Finite-size gap criteria for a spin-1 chain with a polarized valence bond

On an infinite chain with the spin-1 states |+⟩, |0⟩, |−⟩, Ω has amplitudes ⋯A(s₁)A(s₂)⋯, where
A(+) = [[0,4], [0,0]]
A(0) = [[1,0], [0,2]]
A(−) = [[0,0], [−1,0]]
In H = Σhᵢ, each h projects 2 adjacent sites on the kernel of their density matrix in Ω. Bound the bulk gap Δ.

All bounds are rounded outwards (lower ones down, upper ones up). The percentage width comes from the printed bounds, as does the percentage after “at least”, which is rounded down.

The entries of A(s₁)A(s₂) give the 2-site states that occur in Ω:
(1,1): −4|+−⟩ + |00⟩
(1,2): 8|+0⟩ + 4|0+⟩
(2,1): −2|0−⟩ − |−0⟩
(2,2): 4|00⟩ − 4|−+⟩
They span 4 of 9 dimensions. Products of length 2 span all 2×2 matrices and 3 sites have exactly 4 zero-energy states. So on any longer stretch those differ only by their end indices, and Ω is the infinite chain's only one. The range of h is the orthogonal complement, spanned by these orthogonal vectors (squared norms in brackets):
φ₁ = |++⟩ (1)
φ₂ = |−−⟩ (1)
φ₃ = |+0⟩ − 2|0+⟩ (5)
φ₄ = |+−⟩ + 4|00⟩ + 4|−+⟩ (33)
φ₅ = |0−⟩ − 2|−0⟩ (5)

H² is H plus anticommutators, and only those of overlapping terms can be negative. Projectors obey {h₁,h₂} ≥ −c(h₁ + h₂), where c² is the largest eigenvalue x < 1 of h₁h₂. Its distinct blocks with such an x above 0, with the inner products of the unnormalized vectors:
φ₁|0⟩, φ₃|+⟩ against |0⟩φ₁, |+⟩φ₃: [[0,1], [−2,−2]]; (25x − 4)(x − 1) = 0; x = 4/25
φ₁|−⟩, φ₃|0⟩, φ₄|+⟩ against |−⟩φ₁, |0⟩φ₃, |+⟩φ₄: [[0,0,1], [0,−2,4], [4,−8,4]]; (1089x − 16)(25x − 4)(x − 1) = 0; x = 4/25
φ₃|−⟩, φ₄|0⟩, φ₅|+⟩ against |−⟩φ₃, |0⟩φ₄, |+⟩φ₅: [[0,−2,1], [4,16,−2], [4,4,0]]; (x − 1)(680625x² − 107200x + 1024) = 0; x = 0.147
So c ≤ 2/5: H² ≥ (1 − 2c)H gives Δ ≥ 1/5.

Finite-size criteria. Let εₘ be the least nonzero level of m consecutive terms. Here ε₆ ≥ 0.4640, so for weights wⱼ the translates of (Σwⱼhⱼ)² sum to at least ε₆(Σwⱼ)²H/6, by Cauchy–Schwarz. That sum counts the products of terms n apart with weight qₙ = Σwⱼwⱼ₊ₙ. Compared with q₁H², it lacks only products of commuting terms, which are ≥ 0, and h² = h bounds its excess.
Knabe's flat weights: w = (1, 1, 1, 1, 1, 1), q = (6, 5, 4, 3, 2, 1), so 5H² + H ≥ (6²/6)·0.4640H, and Δ ≥ 0.3568.
Gosset and Mozgunov's j(m + 1 − j): w = (3, 5, 6, 6, 5, 3), q = (140, 126, 96, 61, 30, 9), so 126H² + 14H ≥ (28²/6)·0.4640H, and Δ ≥ 0.370.

The transfer map E(X) = ΣA(s)XA(s)ᵀ is [[1,16], [1,4]] on X₁₁,X₂₂ and 2 on X₁₂ (likewise transposed). From (x − 2)²(x² − 5x − 12) = 0 its top eigenvalue is λ = (5 + √73)/2, with left eigenvector L = diag(1, 5.772) and right R = diag(1, 0.3608). The next in modulus is 2, so the correlation length is 0.820.

Upper bound. Superpose, with phases zˣ = e^(ikx), the states in which site x has B in place of A, where B(+) = 0, B(0) = e₁₂, B(−) = −e₂₂ in matrix units eᵢⱼ. A term of H feels only the copies with B under it, and each φ with N ≠ 0 contributes (from unrounded λ, L and R, here and below):
φ | N = ⟨φ|BA + zAB⟩ | tr(N†LNR)/‖φ‖²
φ₂ | e₂₁ | 5.772
φ₄ | 8e₁₂ | 0.6996
φ₅ | −e₁₁ + 4e₂₂ | 6.863
The sum 13.335, over λ²tr(LR) = 141.35, is the energy per site: 0.09434 at k = 0. Copies 0,1,2,3 sites apart overlap by 0.117, 0.0346, 0.0102, 0.00301, and the Fourier sum of all overlaps is the squared norm per site, 0.2151. So Δ ≤ 0.439. The single mode Σₓe^(ikx)(Oₓ − ⟨O⟩)Ω with O = Sᶻ and k = π gives 0.489. Optimizing B on 1, 2, 3, 4, 5 sites (8, 24, 72, 216, 648 parameters, 1 s) gives Δ ≤ 0.439, 0.42592, 0.425779, 0.425772, 0.425771 at k = 0.

The lower bounds from each length follow. A semidefinite program also finds a γ for which H² − γH splits into positive m-term pieces and positive distant products, so Δ ≥ γ.
m | largest matrix | εₘ ≥ | Knabe | Gosset–Mozgunov | unknowns in the program | γ | seconds
2 | 7 | 3/5 | 1/5 | 1/5 | 5 | 0.205 | 0.02
3 | 19 | 0.5289 | 0.293 | 0.317 | 59 | 0.404 | 0.05
4 | 51 | 0.4946 | 0.326 | 0.350 | 525 | 0.42522 | 0.2
5 | 141 | 0.4761 | 0.345 | 0.364 | 4407 | 0.425679 | 13
6 | 393 | 0.4640 | 0.3568 | 0.370 | – | not run | 0.3

So 0.425679 ≤ Δ ≤ 0.425771, a width of 0.022% of the upper bound. The level ε₆ exceeds Δ by at least 8.9%.

Multiplying A(0) by t and rebuilding h gives these brackets, from γ on 4 terms and B on 4 sites:
t | correlation length | Δ
1/3 | 7.19 | 0.00595 to 0.00668
1/2 | 3.19 | 0.0348 to 0.0367
1 | 0.820 | 0.425 to 0.426
2 | 1.31 | 0.230 to 0.233
3 | 1.41 | 0.206 to 0.208